Lower bounds from smaller clusters, for charges (−1, −1, −1, +2) of masses (10, 10, 10, 1)

Four point charges move in continuous three-dimensional space, with H = Σ pᵢ²/2mᵢ + Σᵢ<ⱼ qᵢqⱼ/rᵢⱼ and ħ = 1. Particles 1 to 4 have charges −1, −1, −1, +2 and masses 10, 10, 10, 1. E is the bottom of the spectrum, at zero total momentum. No exclusion principle is imposed, as if identical particles were bosons or all had different internal states. Labels such as 14 name groups of particles. Bound E by splitting H.

Bounds are rounded outwards (lower ones down, upper ones up). Gaps, and percentages of them, come from the printed numbers.

If H is split into pieces, E is at least the sum of their ground energies. An attraction −g/r with kinetic energy νk²/2, where the momentum k is conjugate to the separation, has the ground energy −g²/(2ν). An isolated pair has ν = 1/mᵢ + 1/mⱼ:
attracting pairs | g | ν | energy alone
14, 24, 34 | 2 | 1.1 | −20/11

Drop the repulsions (12, 13, 23) and divide each particle's kinetic energy equally among its attractions. Rounded down, the pairs get ν₁₄ = ν₂₄ = ν₃₄ = 13/30, so E ≥ −½[3 × 4/(13/30)] ≥ −13.847. Tuning the shares was found to gain under 1%.

At zero total momentum p₁ can be eliminated, and any combination Σcₙpₙ with cⱼ − cᵢ = 1 (and c₁ = 0) is conjugate to the separation of i and j. A semidefinite program picks
k₁₄ = 0.396p₂ + 0.396p₃ + p₄, ν₁₄ = 0.635
k₂₄ = −0.396p₂ + 0.604p₄, ν₂₄ = 0.635
k₃₄ = −0.396p₃ + 0.604p₄, ν₃₄ = 0.635
To three decimals, Σνk² is 0.199p₂² + 0.199p₃² + 1.098p₄² + 0.199p₂·p₃ + 0.199p₂·p₄ + 0.199p₃·p₄, and twice the kinetic energy is 0.2p₂² + 0.2p₃² + 1.1p₄² + 0.2p₂·p₃ + 0.2p₂·p₄ + 0.2p₃·p₄. Unrounded, the latter minus the former is positive semidefinite. So E ≥ −½[3 × 4/0.635] ≥ −9.449.

A triple can also keep part of a repulsion. Each takes a positive part of the kinetic form, which fixes its three ν (rounded here, with their shares of the isolated values; the rest of each is spent in triples that lack that pair). Its energy is at least inf (hφ)/φ for its Hamiltonian h and any φ > 0 (Barta). Here log φ is a polynomial of 255 terms in compactified distances, and Bernstein expansions verify the infimum. With optimized shares:
124 (and likewise 134, 234): potential −1/r₁₄ − 1/r₂₄ + 1/r₁₂, with ν₁₄ = 0.4688 (43%), ν₂₄ = 0.4688 (43%), ν₁₂ = 0.0319 (16%). Its pair 14 alone would have −1.067, and the triple is above −1.2155.
So E ≥ −3 × 1.2155 ≥ −3.647.

From above, 200 correlated Gaussians give E ≤ −3.179, in ball arithmetic. Relative to that energy:
pieces | E ≥ | gap | seconds
pairs, equal shares | −13.847 | 336% | –
pairs, mixed momenta | −9.449 | 197% | 0.03
triples | −3.647 | 15% | 24
Thus −3.647 ≤ E ≤ −3.179, from the row for triples. Triples close 93% of the gap that pairs leave.

The rest is uncertified. The triples' own trial energies add up to −3.632, so up to about 3.2% of their gap comes from bounding them, and the rest from the splitting. With the repulsions dropped, the best triples would give about −9.06. In the Gaussian state the repulsion is 3.06 (12, 13, 23), or 49% of the pairs' gap of 6.270.

The relaxations' optimal ⟨1/r⟩, beside the Gaussian state's:
pairs | coupling | pairs' optimum | triples' optimum | Gaussians
12, 13, 23 | +1 | dropped | 0.92 | 1.02
14, 24, 34 | −2 | 3.15 | 1.7 | 1.57